A particle in a convex octagon

The vertices are A(2, 0), B(3, 0), C(6, 1), D(7, 3), E(5, 5), F(1, 6), G(0, 3) and H(0, 1). Bound the lowest eigenvalue λ of the continuum −∇² with hard walls.

Bounds are rounded outwards (lower ones down, upper ones up), and mean energies are rounded up. Gaps and errors come from the printed bounds.

Each side has a linear function d that vanishes on it, and a point's distance from it is d/|∇d|.

side | function | length | value at (3, 3) | length/distance
AB | d₁ = y | 1 | 3 | 1/3
BC | d₂ = 3y + 3 − x | √10 | 9 | 10/9
CD | d₃ = y + 11 − 2x | √5 | 8 | 5/8
DE | d₄ = 10 − x − y | 2√2 | 4 | 1
EF | d₅ = 25 − x − 4y | √17 | 10 | 17/10
FG | d₆ = 3x + 3 − y | √10 | 9 | 10/9
GH | d₇ = x | 2 | 3 | 2/3
HA | d₈ = x + 2y − 2 | √5 | 7 | 5/7

The area is S = 30, the perimeter P = 20.748, and the last column adds up to Q = 7.2615. As 13d₂ + 8d₅ + 7d₆ = 260, the inradius is R ≤ 260/(13√10 + 8√17 + 7√10) ≤ 2.702. With j = 2.4048255… the first zero of J₀, the classical inequalities for convex regions give:

name | inequality | bound
Hersch | λ ≥ (π/2R)² | 0.3379
Makai | λ ≥ (πP/4S)² | 0.2950
Faber–Krahn | λ ≥ πj²/S | 0.6056
Pólya–Szegő | λ ≤ j²Q/2S | 0.7000
Pólya | λ ≤ (πP/2S)² | 1.181

Next, |∇ψ|² = (1/10)(∂xψ + 3∂yψ)² + (1/10)(3∂xψ − ∂yψ)². The longest chords in these directions are (23/13)×(1, 3) (between A and (49/13, 69/13)) and (21/10)×(3, −1) (between D and (7/10, 51/10)). On a chord t×v, the squared derivative along v costs at least π²/t², so λ ≥ π²(169/5290 + 10/441) ≥ 0.5391.

Barta's bound is the infimum of −∇²φ/φ for a positive φ. With φ = d₁^0.4 d₂^0.3 d₃^0.8 d₄^0.1 d₅^0.9 d₆^0.9 d₇^0.1 d₈^0.5 that ratio is

0.24/d₁² + 2.1/d₂² + 0.8/d₃² + 0.18/d₄² + 1.53/d₅² + 0.9/d₆² + 0.09/d₇² + 1.25/d₈² − 0.72/(d₁d₂) − 0.64/(d₁d₃) + 0.08/(d₁d₄) + 2.88/(d₁d₅) + 0.72/(d₁d₆) − 0.8/(d₁d₈) − 2.4/(d₂d₃) + 0.12/(d₂d₄) + 5.94/(d₂d₅) + 3.24/(d₂d₆) + 0.06/(d₂d₇) − 1.5/(d₂d₈) − 0.16/(d₃d₄) + 2.88/(d₃d₅) + 10.08/(d₃d₆) + 0.32/(d₃d₇) − 0.9/(d₄d₅) + 0.36/(d₄d₆) + 0.02/(d₄d₇) + 0.3/(d₄d₈) − 1.62/(d₅d₆) + 0.18/(d₅d₇) + 8.1/(d₅d₈) − 0.54/(d₆d₇) − 0.9/(d₆d₈) − 0.1/(d₇d₈).

Exact Bernstein coefficients on 11 triangles show it to be at least 0.459. At (3.2, 2.1), where d = (2.1, 6.1, 6.7, 4.7, 13.4, 10.5, 3.2, 5.4), it is 0.4605. This bound is below Faber–Krahn's.

Crouzeix–Raviart elements prove λ₂ ≥ 1.44, so Temple's bound is mean − variance/(1.44 − mean). The trial states are d₁d₂d₃d₄d₅d₆d₇d₈ times a polynomial. The mean energy and variance below belong to the polynomial that is best for Temple, and Rayleigh's upper bound has its own.

degree | terms | mean | variance | Temple | Rayleigh | gap/Rayleigh | time
0 | 1 | 0.8147 | 0.42386 | 0.1368 | 0.8147 | 83% | 9 ms
1 | 3 | 0.7747 | 0.3921 | 0.1853 | 0.7540 | 75% | 10 ms
2 | 6 | 0.7242 | 0.34279 | 0.2453 | 0.6941 | 65% | 10 ms
4 | 15 | 0.7252 | 0.2871 | 0.3235 | 0.6619 | 51% | 20 ms
6 | 28 | 0.7165 | 0.2411 | 0.3832 | 0.6508 | 41% | 30 ms
8 | 45 | 0.7110 | 0.2049 | 0.4299 | 0.6467 | 34% | 60 ms

Lehmann–Goerisch with 1201 quintic finite-element functions gives 0.6431221 ≤ λ ≤ 0.6431225. Measured from the latter, Temple's error at degree 8 is about 60 times Rayleigh's. At G, with 161.6°, ψ grows as r^1.11, but these polynomials as r².